Borromean windows of AABB and its parts, in Gaussian wells

Particles move in the three-dimensional continuum at zero total momentum, with H = Σkᵢpᵢ² + gΣxᵢⱼ v(rᵢⱼ), p = −i∇ and v(r) = −exp(−r²). Here k = ħ²/2m is 1 for A and 1/10 for B, and x is 1.8 for AA, 1 for AB and 0 for BB. Like particles are bosons. For AAB, ABB and AABB, numbered as written, bound the critical g above which H has negative spectrum. Which can be bound while none of their parts is?

Bounds are rounded outwards (lower ones down, upper ones up), which can only narrow a proved window. The table's ratios come from the printed bounds, and are also rounded outwards.

Counting nodes at zero energy shows that p² + gv first binds at g₀ ∈ [2.684, 2.6841]. So a pair binds at g₀(kᵢ + kⱼ)/x, which is in [2.982, 2.983] for AA and [2.952, 2.953] for AB.
If the kinetic energy T is at least Σaᵢⱼpᵢⱼ², with each pᵢⱼ conjugate to rᵢⱼ, then H ≥ 0 for g ≤ g₀ min(a/x). The naive shares (kᵢ + kⱼ)/(number of bodies − 1) drop each pair's overall motion, and Hall and Post's (kᵢ + kⱼ)(mᵢ + mⱼ)/Σm do not. Better still, take a simplex with squared edges Dᵢⱼ, put (Dⱼₗ − Dᵢₗ)/2Dᵢⱼ of each spectator's pₗ into pᵢⱼ, match T whenever pᵢ = −pⱼ and the rest vanish, and tune D until a is nearly proportional to x. Shares and their equations are exact rationals, used unrounded, and decimals of a/x are rounded down. In the other direction, a trial state has negative energy above g = ⟨T⟩/⟨−Σxv⟩.

AAB. For AA and AB, the naive a/x = (5/9, 11/20) gives 1.476, and Hall and Post's (5/27, 1.008) gives only 0.497. Edges D₁₂ = 24 and D₁₃ = 17 give p₁₂ = (p₁ − p₂)/2 and p₁₃ = (p₁ − p₃)/2 − (7/34)p₂. Matching needs
a₁₂ + (288/289) a₁₃ = 2
(1/4) a₁₂ + (314/289) a₁₃ = 11/10
so T = (778/605) p₁₂² + (867/1210) (p₁₃² + p₂₃²). Now a/x ≥ (0.7144, 0.7165), and nothing binds up to 1.917. A Gaussian with ⟨r²⟩ ≈ (3.62, 2.67) has ⟨T⟩ ≤ 2.010 and ⟨Σxv⟩ ≤ −0.7173, so its energy is negative from g = 2.803.

ABB. For AB, the naive a/x = 11/20 gives 1.476, and Hall and Post's 0.5761 gives 1.546. Edges D₁₂ = 14 and D₂₃ = 10 give p₁₂ = (p₁ − p₂)/2 − (1/7)p₃ and p₂₃ = (p₂ − p₃)/2. Matching needs
1.4133 a₁₂ + (1/4) a₂₃ ≈ 1.1
(25/98) a₁₂ + a₂₃ = 0.2
so T ≈ 0.7781 (p₁₂² + p₁₃²) + 0.001512 p₂₃². Now a/x ≥ 0.7780, and nothing binds up to 2.088. A Gaussian with ⟨r²⟩ ≈ (3.00, 2.15) has ⟨T⟩ ≤ 1.169 and ⟨Σxv⟩ ≤ −0.3848, so its energy is negative from g = 3.038.

AABB. For AA and AB, the naive a/x = (10/27, 11/30) gives 0.984, and Hall and Post's (0.1010, 11/20) gives only 0.271. Edges D₁₂ = 73, D₁₃ = 53 and D₃₄ = 32 give p₁₂ = (p₁ − p₂)/2, p₁₃ = (p₁ − p₃)/2 − (10/53)p₂ − (21/106)p₄ and p₃₄ = (p₃ − p₄)/2. Matching needs
a₁₂ + 1.8971 a₁₃ ≈ 2
(1/4) a₁₂ + 1.5844 a₁₃ + (1/4) a₃₄ ≈ 1.1
0.3645 a₁₃ + a₃₄ ≈ 0.2
so T ≈ 0.9760 p₁₂² + 0.5398 (p₁₃² + p₁₄² + p₂₃² + p₂₄²) + 0.003232 p₃₄². Now a/x ≥ (0.5422, 0.5397), and nothing binds up to 1.448. A Gaussian with ⟨r²⟩ ≈ (3.76, 2.79, 1.72) has ⟨T⟩ ≤ 2.328 and ⟨Σxv⟩ ≤ −1.099, so its energy is negative from g = 2.119.

Sums of correlated Gaussians (their number and time in brackets) give upper bounds. The last column is the critical g relative to the g at which one of the cluster's pairs first binds, so it is at most 1.
cluster | critical g ≥ | ≤, small basis | ≤, large basis | ratio
AAB | 1.917 | 2.305 (8, 0.1 s) | 2.296 (32, 1.2 s) | [0.649, 0.778]
ABB | 2.088 | 2.471 (8, 0.2 s) | 2.467 (32, 1.1 s) | [0.707, 0.836]
AABB | 1.448 | 1.831 (10, 0.3 s) | 1.828 (48, 7.5 s) | [0.490, 0.620]
AAB is bound with no bound part for 2.296 < g ≤ 2.952. ABB is bound with no bound part for 2.467 < g ≤ 2.952. AABB is bound with no bound part for 1.828 < g ≤ 1.917.